The Neumann gap of a polyomino of 22 squares

· A · · · · ·
· B C D · E F
G H I J K L M
N O P Q · · ·
R S T U · · ·
· V · · · · ·

With ∂ψ/∂n = 0 on the boundary of these 22 unit squares, the continuum −∇² has λ₁ = 0. Bound λ₂. Refine the bounds with high-order elements.

Bounds are rounded outwards (lower ones down, upper ones up). Widths come from the printed bounds.

Let m be the mean of ψ on a square. Over adjacent pairs, Σ(m − m′)² ≤ ∫|∇ψ|², and the variance within the squares is at most ∫|∇ψ|²/π². Adding the variances between and within them gives 1/λ₂ ≤ 1/a + 1/π², where a is the gap of the squares' graph Laplacian.

Dropping BH, DJ, FM, NO, OP, PQ, RS, ST and TU leaves a tree. Join every pair of squares by its path. By Cauchy–Schwarz, 22/a is at most the largest total length of the paths through one link.

link | smaller side | sizes | each side's summed distances to it | total length
IJ | EFJKLMQU | 8, 14 | 16, 30 | 8×14 + 14×16 + 8×30 = 576
HI | GHNORSV | 7, 15 | 12, 35 | 7×15 + 15×12 + 7×35 = 530
JK | EFKLM | 5, 17 | 8, 47 | 5×17 + 17×8 + 5×47 = 456
KL | EFLM | 4, 18 | 4, 64 | 4×18 + 18×4 + 4×64 = 400
CI | ABCD | 4, 18 | 4, 46 | 4×18 + 18×4 + 4×46 = 328
GH | GNR | 3, 19 | 3, 56 | 3×19 + 19×3 + 3×56 = 282
HO | OSV | 3, 19 | 3, 56 | 3×19 + 19×3 + 3×56 = 282
EL | EF | 2, 20 | 1, 83 | 2×20 + 20×1 + 2×83 = 226
GN | NR | 2, 20 | 1, 75 | 2×20 + 20×1 + 2×75 = 210
OS | SV | 2, 20 | 1, 75 | 2×20 + 20×1 + 2×75 = 210
BC | AB | 2, 20 | 1, 65 | 2×20 + 20×1 + 2×65 = 190
JQ | QU | 2, 20 | 1, 57 | 2×20 + 20×1 + 2×57 = 174
IP | PT | 2, 20 | 1, 51 | 2×20 + 20×1 + 2×51 = 162
EF | F | 1, 21 | 0, 103 | 21 + 103 = 124
NR | R | 1, 21 | 0, 95 | 21 + 95 = 116
SV | V | 1, 21 | 0, 95 | 21 + 95 = 116
AB | A | 1, 21 | 0, 85 | 21 + 85 = 106
LM | M | 1, 21 | 0, 85 | 21 + 85 = 106
QU | U | 1, 21 | 0, 77 | 21 + 77 = 98
PT | T | 1, 21 | 0, 71 | 21 + 71 = 92
CD | D | 1, 21 | 0, 67 | 21 + 67 = 88

So a ≥ 11/288 and λ₂ ≥ 0.0380. The full Laplacian has the diagonal (1, 3, 3, 2, 2, 2, 2, 4, 4, 4, 2, 3, 2, 3, 4, 4, 3, 2, 4, 3, 2, 1). With 0.102 taken off it, the pivots are 0.898, 1.78, 2.34, 1.47, 1.90, 1.37, 1.90, 2.64, 2.70, 2.51, 1.50, 1.50, −0.107, 2.24, 2.73, 2.97, 2.57, 1.31, 2.25, 1.78, 0.711, 0.021. Only M's is negative, so a > 0.102 and λ₂ ≥ 0.100. From above, try a bilinear ψ with these corner values:

 · −6 −6  ·  ·  ·  ·  ·
 · −6 −5 −2 −1 22 23 24
−8 −7 −5 −2  3 17 22 24
−8 −8 −6 −3  3 14 22 24
−9 −8 −7 −5 −4  ·  ·  ·
−9 −9 −8 −6 −5  ·  ·  ·
 · −9 −9  ·  ·  ·  ·  ·

Summed from A to V, ∫|∇ψ|² = (4 + 16 + 54 + 94 + 124 + 16 + 4 + 30 + 60 + 184 + 960 + 276 + 24 + 4 + 16 + 52 + 220 + 4 + 12 + 30 + 12 + 4)/6 = 1100/3, ∫ψ² = (1192 + 1198 + 468 + 52 + 15934 + 19468 + 2164 + 1536 + 606 + 94 + 3558 + 12792 + 19056 + 2452 + 1900 + 1018 + 286 + 2758 + 2310 + 1536 + 906 + 2758)/36 = 47021/18 and ∫ψ = 7/4. Without its mean, ψ gives λ₂ ≤ 0.141. On triangles of diameter h, Crouzeix–Raviart elements with Liu's correction, and conforming linear ones, give these lower and upper bounds:

h | edges | lower | upper | width/upper | time
1 | 146 | 0.111 | 0.141 | 21% | 30 ms
1/2 | 556 | 0.119 | 0.131 | 9.2% | 30 ms
1/4 | 2168 | 0.1224 | 0.1271 | 3.7% | 50 ms
1/8 | 8560 | 0.1237 | 0.1256 | 1.5% | 0.3 s (also bounding λ₃ to λ₆)

The finest mesh also proves λ₃ ≥ ρ = 0.435. For a normalized trial state u of energy Λ < ρ and a field σ with div σ = −Λu and σ·n = 0 on the walls, let η² = ∫|σ − ∇u|². Lehmann–Goerisch gives 1/λ₂ ≤ 1/Λ + ρη²/(Λ²(ρ − Λ)).

degree | triangles | η² | lower | upper Λ | width/upper | time
2 | 88 | 0.0036 | 0.1222 | 0.12714 | 3.9% | 30 ms
3 | 256, graded | 4.7×10⁻⁵ | 0.124602 | 0.124668 | 0.053% | 40 ms
4 | 424, graded | 1.3×10⁻⁶ | 0.1246329 | 0.1246348 | 0.0015% | 90 ms